The first gap of a non-separable two-dimensional optical lattice, without searching the zone

An atom in the infinite continuum has H = −(∂x² + 1.5∂y²) + V, of period 2π in each coordinate, with

V = −2 C₁ − 1.5 C₂ + 0.3 C₃ + 0.6 C₄ − 0.8 C₅
C₁ = cos x
C₂ = cos y
C₃ = cos 2x
C₄ = cos x cos y
C₅ = cos x cos 2y

All quantities are dimensionless, and Eₙ(k) is the nth Bloch level. Bound Δ = min E₂(k) − max E₁(k).

Bounds are rounded outwards (lower ones down, upper ones up). Percentages and bounds on Δ come from the printed numbers.

First compare with separable potentials. For factors in [−1, 1], a product falls short of 1 by at most the sum of their shortfalls, and is at most the mean of their squares. Both bounds are exact at the origin:

−1 + cos x + cos y ≤ C₄ ≤ 1/2 + (1/4) cos 2x + (1/4) cos 2y
−1 + cos x + cos 2y ≤ C₅ ≤ 1/2 + (1/4) cos 2x + (1/4) cos 4y
V ≥ V₋ = −1 − 1.4 cos x + 0.1 cos 2x − 0.9 cos y − 0.2 cos 4y
V ≤ V₊ = 1.1 − 2.8 cos x + 0.45 cos 2x − 1.5 cos y − 0.65 cos 2y

Their bands are sums of one-dimensional bands, whose edges are periodic or antiperiodic levels. Leaving out the constants:

axis | V₋: band 1 starts above | V₋: band 2 starts above | V₊: band 1 ends below
x | −0.616 | 0.596 | −1.522
y | −0.239 | 0.746 | −0.687

So E₁ ≤ 1.1 − 1.522 − 0.687 = −1.109 and, exciting along y, E₂ ≥ −1 − 0.616 + 0.746 = −0.87. That proves Δ ≥ 0.239.

Next put walls at x, y = ±π. Every Bloch state is allowed by free (Neumann) walls, and every state within hard (Dirichlet) walls obeys any Bloch condition. So at all k, E₂ is at least the second free level N₂, and E₁ at most the first hard level D₁. The box's states separate by parity. Term by term V ≥ −(2×1 + 1.5×1 + 0.3×1 + 0.6×1 + 0.8×1) = −5.2, and subdividing the cell proves V ≥ v = −3.41.

The factor cosⁿ(x/2) vanishes on the walls, and has ⟨−∂x²⟩ = n²/(8n − 4) and ⟨cos hx⟩ = n!²/[(n − h)!(n + h)!]. The product with n = 2 and 2 has kinetic energy 1/3 + 1/2, and ⟨C₁⟩ = 2/3, ⟨C₂⟩ = 2/3, ⟨C₃⟩ = 1/6, ⟨C₄⟩ = 4/9 and ⟨C₅⟩ = 1/9. So D₁ ≤ −1.272, which with the bound from V₋ gives Δ ≥ 0.402.

N₂ is the least of the second all-even free level and the other parities' lowest ones. To see how one is bounded, take the lowest that is odd only in y.

function | kinetic energy t | mean square
f₁ = sin(y/2) | 0.375 | 1/2
f₂ = cos x sin(y/2) | 1.375 | 1/4
f₃ = sin(3y/2) | 3.375 | 1/2
f₄ = cos 2x sin(y/2) | 4.375 | 1/4
f₅ = cos x sin(3y/2) | 4.375 | 1/4
f₆ = cos 2x sin(3y/2) | 7.375 | 1/4
f₇ = cos 3x sin(y/2) | 9.375 | 1/4
f₈ = sin(5y/2) | 9.375 | 1/2
f₉ = cos x sin(5y/2) | 10.375 | 1/4
f₁₀ = cos 2x sin(5y/2) | 13.375 | 1/4

C₁f₁ = f₂
C₂f₁ = −(1/2) f₁ + (1/2) f₃
C₃f₁ = f₄
C₄f₁ = −(1/2) f₂ + (1/2) f₅
C₅f₁ = −(1/2) f₅ + (1/2) f₉
Vf₁ = 0.75 f₁ − 2.3 f₂ − 0.75 f₃ + 0.3 f₄ + 0.7 f₅ − 0.4 f₉
C₁f₂ = (1/2) f₁ + (1/2) f₄
C₂f₂ = −(1/2) f₂ + (1/2) f₅
C₃f₂ = (1/2) f₂ + (1/2) f₇
C₄f₂ = −(1/4) f₁ + (1/4) f₃ − (1/4) f₄ + (1/4) f₆
C₅f₂ = −(1/4) f₃ − (1/4) f₆ + (1/4) f₈ + (1/4) f₁₀
Vf₂ = −1.15 f₁ + 0.9 f₂ + 0.35 f₃ − 1.15 f₄ − 0.75 f₅ + 0.35 f₆ + 0.15 f₇ − 0.2 f₈ − 0.2 f₁₀

Orthogonal to f₁ and f₂, H ≥ t + v ≥ 3.375 − 3.41 = −0.035. So E = −0.5 is a lower bound if the Schur complement of H − E on f₁ and f₂ is nonnegative. Each other function lowers that by at most the product of its couplings over t + v − E, which leaves 1/2 × [[a, b], [b, c]], with
a = 1.625 − 0.5625/0.465 − 0.29/1.465 − 0.08/7.465 ≥ 0.206
c = 1.3875 − 0.1225/0.465 − 0.9425/1.465 − 0.06125/4.465 − 0.05125/6.465 − 0.02/10.465 ≥ 0.457
|b| = |−1.15 + 0.2625/0.465 + 0.435/1.465| ≤ 0.289
As a > 0 and ac ≥ b², this level is at least −0.5. That is above the −0.87 from V₋.

In large bases of sines and cosines, Ritz's method and a Schur complement, with V ≥ −3.41 on the omitted functions, give:

walls | first function | its energy | lowest level | second level
free | 1 | 0 | [−1.410, −1.409] | [0.550, 0.551]
free | sin(y/2) | 1.125 | [−0.12350, −0.12349] | –
free | sin(x/2) | 1.25 | [−0.077, −0.076] | –
free | sin(x/2) sin(y/2) | 2.525 | [1.342, 1.343] | –
hard | cos(x/2) cos(y/2) | −0.975 | [−1.33645, −1.33644] | –

So N₂ ≥ −0.12350, from the sin(y/2) level, D₁ ≤ −1.33644, and Δ ≥ 1.21294. Conversely, E₂ ≤ −0.12349 at k = (0, 1/2) and E₁ ≥ −1.33645 at (1/2, 1/2), so Δ ≤ 1.21296. Reflected in the walls, a box's states are Bloch states, and here the walls lose nothing within the precision. Smaller bases, with at least one function for each level, fall short of that upper bound on Δ as follows.

kinetic energy up to | free functions | N₂ ≥ | D₁ ≤ | Δ ≥ | relative shortfall | time
1 | 5 | −2.77 | −0.97 | −1.80 | 248% | 17 ms
2.5 | 10 | −1.35 | −0.97 | −0.38 | 131% | 33 ms
5 | 17 | −0.130 | −1.297 | 1.167 | 3.8% | 19 ms
10 | 33 | −0.1274 | −1.3315 | 1.2041 | 0.73% | 34 ms
20 | 60 | −0.12350 | −1.33629 | 1.21279 | 0.014% | 22 ms
40 | 117 | −0.12350 | −1.33644 | 1.21294 | 0.0016% | 48 ms

Moving one pair of walls to 0 and 2π gives N₂ ≥ −1.401 and D₁ ≤ −0.026 for x; N₂ ≥ −1.347 and D₁ ≤ −0.116 for y. Each of these fails to separate the bands.